Ground-state bootstrap of coupled anharmonic modes

On the whole of ℝ², with ħ = 1, H = ½(p_x² + p_y²) + V and
  V = 0.1x⁴ + y² + 0.5y⁴ + 0.5xy − y³.
Bound the ground energy E₀ on both sides.

Bounds, including derived ones, are rounded outwards (lower ones down, upper ones up). Widths, growth factors and percentages come from the printed numbers, and keep two significant digits.

The partial derivatives of V are
  V_x = 0.4x³ + 0.5y
  V_y = 2y³ − 3y² + 0.5x + 2y
Stationarity, ⟨[H, O]⟩ = 0, gives
  O = xp_x: ⟨p_x²⟩ = 0.4⟨x⁴⟩ + 0.5⟨xy⟩
  O = yp_y: ⟨p_y²⟩ = 2⟨y⁴⟩ − 3⟨y³⟩ + 0.5⟨xy⟩ + 2⟨y²⟩
  O = p_x: 0.4⟨x³⟩ + 0.5⟨y⟩ = 0
  O = p_y: 2⟨y³⟩ − 3⟨y²⟩ + 0.5⟨x⟩ + 2⟨y⟩ = 0
So E₀ = ⟨ε⟩, with ε = 0.3x⁴ + 1.5y⁴ − 2.5y³ + xy + 2y².

Every state has ⟨O†O⟩ ≥ 0, and the ground state also has ⟨O†[H, O]⟩ ≥ 0, as O cannot lower its energy. For O = ∂_x + W, with a polynomial W, these are ⟨P⟩ ≥ 0 and ⟨N⟩ ≥ 0, where
  P = xV_x + W² − W_x, N = ½V_xx − 2WV_x + 0.5|∇W|², and likewise in the other variables.

From below:
  O = ∂_x + 0.1 + 0.5x + 0.2y − 0.1x² + 0.1y²: P₁ = 0.41x⁴ − 0.02x²y² + 0.01y⁴ − 0.1x³ − 0.04x²y + 0.1xy² + 0.04y³ + 0.23x² + 0.7xy + 0.06y² + 0.3x + 0.04y − 0.49
  O = ∂_y − 0.3 + 0.3x + 1.3y − 0.2y²: P₂ = 2.04y⁴ − 0.12xy² − 3.52y³ + 0.09x² + 1.28xy + 3.81y² − 0.18x − 0.38y − 1.21
  ε − 0.5P₁ − 0.5P₂ = 0.095x⁴ + 0.01x²y² + 0.475y⁴ + 0.05x³ + 0.02x²y + 0.01xy² − 0.76y³ − 0.16x² + 0.01xy + 0.065y² − 0.06x + 0.17y + 0.85
This equals 0.725 + vᵀGv, where the positive pivots of G's Gaussian elimination show that it is a sum of squares:
  v = (y², x², y, x, 1), G = [0.475, 0.005, −0.38, 0.005, −0.13; 0.005, 0.095, 0.01, 0.025, −0.088; −0.38, 0.01, 0.325, 0.005, 0.085; 0.005, 0.025, 0.005, 0.016, −0.03; −0.13, −0.088, 0.085, −0.03, 0.125], pivots ≈ 0.48, 0.095, 0.019, 0.0079, 0.0062
Hence E₀ ≥ 0.725.

From above:
  O = ∂_x + 1.3x + 0.1y: N₃ = −1.04x⁴ − 0.08x³y + 0.6x² − 1.3xy − 0.1y² + 0.85
  O = ∂_y + 0.1x + 2.2y: N₄ = −0.4xy³ − 8.8y⁴ + 0.6xy² + 13.2y³ − 0.1x² − 2.6xy − 5.8y² − 3y + 3.425
  −ε − 0.36N₃ − 0.23N₄ + 0.07V_x − 0.18V_y = 0.0744x⁴ + 0.0288x³y + 0.092xy³ + 0.524y⁴ + 0.028x³ − 0.138xy² − 0.896y³ − 0.193x² + 0.066xy − 0.09y² − 0.09x + 0.365y − 1.09375
This equals −1.49 + vᵀGv:
  v = (y², xy, x², y, x, 1), G = [0.524, 0.046, −0.0154, −0.448, −0.0214, −0.258; 0.046, 0.0308, 0.0144, −0.0476, −0.0185, −0.0178; −0.0154, 0.0144, 0.0744, 0.0185, 0.014, −0.114; −0.448, −0.0476, 0.0185, 0.426, 0.0508, 0.1825; −0.0214, −0.0185, 0.014, 0.0508, 0.035, −0.045; −0.258, −0.0178, −0.114, 0.1825, −0.045, 0.39625], pivots ≈ 0.52, 0.027, 0.065, 0.039, 0.0010, 0.016
Hence E₀ ≤ 1.49.

Give weight 1 to x and y and weight 2 to each momentum. Both conditions, for all O up to a total weight, and stationarity, for products of two such O, form a semidefinite program in the moments. Its least and greatest ⟨H⟩ bound E₀, and its duals are checked exactly. The width between the bounds is relative to the zero-point energy, E₀ − min V ≈ 1.00.

constraints | free moments | lower | upper | width | seconds
⟨V⟩ with position moments only | 14 | −0.0149 | none | — | 0.009
weight 2, without ⟨O†[H, O]⟩ ≥ 0 | 11 | 0.758 | none | — | 0.02
weight 2 (8 operators) | 17 | 0.758 | 1.378 | 0.62 | 0.02
weight 3 (16 operators) | 35 | 0.9855 | 1.015 | 0.030 | 0.07
weight 4 (30 operators) | 52 | 0.988753 | 0.98927 | 5.2×10⁻⁴ | 0.3
weight 5 (50 operators) | 85 | 0.98876819 | 0.98876901 | 8.2×10⁻⁷ | 2
weight 6 (80 operators) | 115 | 0.98876823 | 0.98876824 | 1.0×10⁻⁸ | 11

Trial states give E₀ ≤ 1.011 (Hartree product) and E₀ ≤ 0.98876824 (44 oscillator states a variable). The bootstrap's upper bound passes the first at weight 4.

With constraints left out at weight 4, each bound's distance from the opposite end of the best interval, [0.98876823, 0.98876824], grows by the factor in brackets:

restriction | lower | upper
no O above weight 2 mixes variables | 0.98859 (×12) | 0.9901 (×2.7)
⟨O†O⟩ only without momenta | 0.795 (×13000) | 1.057 (×140)
⟨O†[H, O]⟩ ≥ 0 only to weight 3, stationarity kept | 0.9865 (×150) | 1.015 (×52)
⟨O†O⟩ only to weight 3 | 0.9868 (×130) | 0.9980 (×18)
no O of weight 4 acts on y | 0.9871 (×110) | 1.003 (×28)

The same constraints bound other means. The further columns are uncertified.

mean of | certified at weight 4 | a loose optimum at weight 2, without ⟨O†[H, O]⟩ ≥ 0 | Hartree product state
x | [−0.2493, −0.2475] | −0.16 | −0.26
y | [0.33948, 0.34019] | 0.37 | 0.34
x² | [0.6948, 0.6975] | 0.99 | 0.67
y² | [0.45210, 0.45304] | 0.61 | 0.44
xy | [−0.17279, −0.17180] | −0.28 | −0.087
x⁴ | [1.2705, 1.2727] | 1.08 | 1.18
p_x² | [0.42226, 0.42281] | 0.29 | 0.43

The variance of y is at least 0.336, so the dipole sum rule makes its polarizability at least 4 × 0.336² ≥ 0.451. A Gaussian with variances 0.57 and 0.31, centred at (−0.24, 0.34), gives E₀ ≤ 1.0277, above the best upper bound by 3.9% of the zero-point energy. The harmonic approximation min V + ½Σω, with min V ≈ −0.015 and ω ≈ 0.43, 1.12, gives 0.76, which is provably too low.